Proving the ground-state spin of triafulvalene as a site energy varies

The molecule is C₆H₄, with the SMILES C1=CC1=C1C=C1. Its six carbons, numbered in that order, have one π orbital each, and the seven bonds are 1–2–3–4–5–6, 1–3 and 4–6. The Hamiltonian is H = −t Σ hᵢⱼ + U Σ nᵢ↑nᵢ↓, where hᵢⱼ = Σσ (c†ᵢσ cⱼσ + h.c.) hops along a bond. Here t = 1 and U = 2, so energies are in units of t.

Let H(λ) be this Hamiltonian with the energy of atoms 1, 2 and 5 lowered by λ. E(S) is the finite model's lowest energy with six electrons and total spin S. Which spin is lowest at each point of 0 ≤ λ ≤ 4?

Lower bounds are rounded down, intervals where the spin is proved are rounded inwards, and those that contain a crossing outwards. Percentages come from the printed intervals.

Values on a grid prove nothing in between, but each E is a minimum of functions linear in λ, and so is concave. It therefore lies above the chord through any two lower bounds, between their points, and below the straight line ⟨H(λ)⟩ of any one trial state, whose slope is that state's occupation of the shifted sites, with a minus sign. The lower bounds below come from verified Cholesky factorizations (the numbers of multiplets are 175 for S = 0 and 189 for S = 1; 0.3 s in all), and the lines from the lowest state at each point, rounded upwards.

λ | E(0) ≥ | line above E(0) | E(1) ≥ | line above E(1) | other spins ≥
0 | −4.9523 | −4.9522 − 2.7789λ | −4.5355 | −4.5354 − 3.0435λ | −2.7959
0.85 | −7.4218 | −4.8412 − 3.0358λ | −7.4084 | −4.3808 − 3.5616λ | −5.5283
1 | −7.8810 | −4.7934 − 3.0874λ | −7.9471 | −4.326 − 3.6209λ | −6.0265
2 | −11.6146 | −3.5513 − 4.0316λ | −11.7498 | −3.8013 − 3.9742λ | −9.4897
2.5 | −13.6671 | −3.2247 − 4.1769λ | −13.7766 | −3.4492 − 4.1309λ | −11.3107
2.8 | −14.9905 | −1.5517 − 4.7995λ | −15.0292 | −3.2161 − 4.2189λ | −12.4261
2.865 | −15.3033 | −1.4797 − 4.8249λ | −15.3040 | −3.1639 − 4.2373λ | −12.6697
3 | −15.9582 | −1.3308 − 4.8757λ | −15.8786 | −3.0542 − 4.2747λ | −13.1774
4 | −21.0024 | −0.2064 − 5.1989λ | −20.2782 | −2.2307 − 4.5118λ | −16.9991

The lines above E(0) from λ = 3 and 4 meet at λ ≈ 3.47896, at a height of −18.2932. The nearest rival chord, under E(1), is at −17.9858 there and clears both ends too, so S = 0 on that whole interval. Between λ = 0.85 and 1, the chord under E(1) minus the line −4.8412 − 3.0358λ above E(0) goes from 0.01323 to −0.0701, which gives S = 0 from 0.85 up to 0.8738. Between λ = 1 and 0.85, the chord under E(0) minus the line −4.326 − 3.6209λ above E(1) goes from 0.0659 to −0.018035, which gives S = 1 from 1 down to 0.883. The points were chosen one at a time, each near the middle of a long stretch that was still open. Using every interval's chords and the lines from its two ends, they decide this much:

point added | proved | share of the range left open
0 and 4 | S = 0 on (0, 0.36) and (3.43, 4) | 77%
2 | S = 0 on (0, 0.5) and (3.23, 4); S = 1 on (1.79, 2.18) | 59%
1 | S = 0 on (0, 0.79) and (3.23, 4); S = 1 on (0.91, 2.18) | 29%
2.5 | S = 0 on (0, 0.79) and (3.17, 4); S = 1 on (0.91, 2.64) | 16%
3 | S = 0 on (0, 0.79) and (2.89, 4); S = 1 on (0.91, 2.74) | 6.8%
2.8 | S = 0 on (0, 0.79) and (2.88, 4); S = 1 on (0.91, 2.86) | 3.5%
0.85 | S = 0 on (0, 0.873) and (2.871, 4); S = 1 on (0.878, 2.862) | 0.35%
2.865 | S = 0 on (0, 0.8738) and (2.8667, 4); S = 1 on (0.8773, 2.8657) | 0.11%

The singlet and the triplet cross somewhere in 0.8738 ≤ λ ≤ 0.8773. At λ = 0.85 their lines' slopes are −3.0358 and −3.5616, so raising λ favours the triplet. The triplet and the singlet cross somewhere in 2.8657 ≤ λ ≤ 2.8667. At λ = 2.865 their lines' slopes are −4.2373 and −4.8249, so raising λ favours the singlet.